A moment bootstrap for the spinless model with two repulsions on the two-leg ladder at n = 1/2

Spinless fermions move on an infinite one-dimensional lattice with sites A and B in each cell. Each cell's bonds, with the far end's cell offset in brackets, are of three types:
  α (legs): A–A(1), B–B(1), with t = 1, V = 6
  β (rungs): A–B, with t = 1, V = 6
  γ (farther pairs): A–B(1), B–A(1), with t = 0, V = 4.5
Each site has five bonds.

  H = Σ_bonds [−t T_ij + V q_i q_j],

with T_ij = c†_i c_j + h.c. and q_i = n_i − ½. There are n = 1/2 fermions per site, or 1 per cell, and e is the ground-state energy per site. Which families of operators raise the lower bound on e most?

Bounds on e are rounded outwards (lower ones down, upper ones up), and a tiny safety margin can shift even round values. Gaps and percentages come from the rounded bounds.

For any operators O_a, the matrix ⟨O_a† O_b⟩ is positive semidefinite. The expectation values (moments) of a ground state averaged over the symmetries of H, particle–hole included, obey this. So the least energy of all symmetric moments that do, and that have the given density, is a lower bound, which a sum of squares certifies. Sites are named by position, so B1 is site B of cell 1. The equation of motion
  [c(A1), H] = −[c(A0) + c(B1) + c(A2)] + 6 [q(A0) + q(B1) + q(A2)] c(A1) + 4.5 [q(B0) + q(B2)] c(A1)
suggests which O to try.

Positive density matrices on single bonds, kept throughout, give e ≥ −4.87501. At that optimum the amplitudes g = ⟨c†_i c_j⟩ around a site have Σg² = 3 × 0.500² + 2 × 0.000² ≈ 0.750, above Pauli's limit ⟨n⟩(1 − ⟨n⟩) = 0.500 × 0.500 ≈ 0.250. Operators are taken from windows: those of radius 0 to 10, counted in bonds, around the site A0 hold 1, 6, 10, 14, …, 38 and 42 sites. Taking as O every c_i and c†_i in the largest window gives −4.09506. With windows of radius 0, 1, 2, 3, 5, 8 and 10 this bound is −4.87501, −4.20834, −4.12288, −4.10753, −4.09950, −4.09584 and −4.09506.

Upper bounds come from trial states. Uncorrelated sites, filled at random, have energy 0. A Hartree–Fock state in a doubled cell (densities that differ by up to 0.95 on equivalent sites) gives e ≤ −1.98389. A matrix-product state of bond dimension 16 gives e ≤ −1.98463. A gap is the distance from a lower bound to −1.98463, relative to the energy 1.98463 gained over the uncorrelated sites.

Each round now tries every remaining family and keeps the best. One-site operators fill the window of radius 7, and the others that of radius 6, which has 61 bonds. Here a pair i, j is a bond; a triple i, j, k is any three connected sites; l is two bonds from i. Adjoints are included. The 6-site ρ is the density matrix of the sites A0 B0 A1 B1 A2 B2. A ground state also has ⟨[H, O]⟩ = 0, which is tried for number-conserving O of low degree whose equation needs no new moments. Each entry is the rise of the rounded lower bound, in percent of the distance 2.11043 from −4.09506 to the upper bound, and 0 stands for anything under 0.05.
family | new moments at first | round 1 | round 2
{n_i, c†_i c_j} | 183 | 98.6 | 0.3
c_i c_j | 70 | 34.1 | 0
q_i c_j | 240 | 98.5 | 0.6
c_i c_j c_k | 261 | 74.9 | 0
c†_i c_l | 82 | 0 | 0
c_i c_l | 44 | 0 | 0
q_i c_l | 160 | 2.3 | 0.1
6-site ρ | 80 | 98.9 | kept
⟨[H, O]⟩ = 0 | 0 | no equations | 0
Most of what {n_i, c†_i c_j} offered in round 1 is also supplied by 6-site ρ. Most of what q_i c_j offered in round 1 is also supplied by 6-site ρ.

In the ladder each row adds to those above it. The last columns are some uncertified means at one optimum. Sums and limits use their unrounded values.
added | moments | largest matrix | seconds for this solve alone | lower bound | gap | T_ij on α | q_i q_j on α | T_ij on β | q_i q_j on β | q_i q_j on γ | Σg² | Pauli's limit
bonds only | 5 | 2 | <0.1 | −4.87501 | 146% | 1.000 | −0.250 | 1.000 | −0.250 | −0.250 | 0.750 | 0.250
c_i | 24 | 42 | <0.1 | −4.09506 | 106% | 0.553 | −0.250 | 0.333 | −0.250 | −0.250 | 0.181 | 0.250
6-site ρ | 104 | 42 | <0.1 | −2.00858 | 1.2% | 0.289 | −0.233 | 0.001 | 0.212 | −0.212 | 0.042 | 0.250
q_i c_j | 324 | 164 | 0.8 | −1.99518 | 0.53% | 0.247 | −0.235 | 0.004 | 0.219 | −0.221 | 0.031 | 0.250
all the others at once | 1347 | 252 | 9 | −1.99333 | 0.44% | 0.245 | −0.235 | 0.002 | 0.219 | −0.221 | 0.030 | 0.250

From the bound −1.99518 after round 2, leaving out 6-site ρ costs 0.02017; q_i c_j costs 0.01340; c_i costs 0.01340.

The gap 0.00870 of the best bound splits among the terms of H by the difference of their uncertified means:
term | coefficient per site | mean in the bound | in the best trial state | part of the gap
T_ij on α bonds | −1 | 0.24457 | 0.21631 | 0.02826
q_i q_j on α bonds | 6 | −0.23509 | −0.23808 | −0.01794
T_ij on β bonds | −0.5 | 0.00239 | 0.00001 | 0.00119
q_i q_j on β bonds | 3 | 0.21926 | 0.22614 | 0.02064
q_i q_j on γ bonds | 4.5 | −0.22107 | −0.22628 | −0.02345

Result: −1.99333 ≤ e ≤ −1.98463, a gap of 0.44%.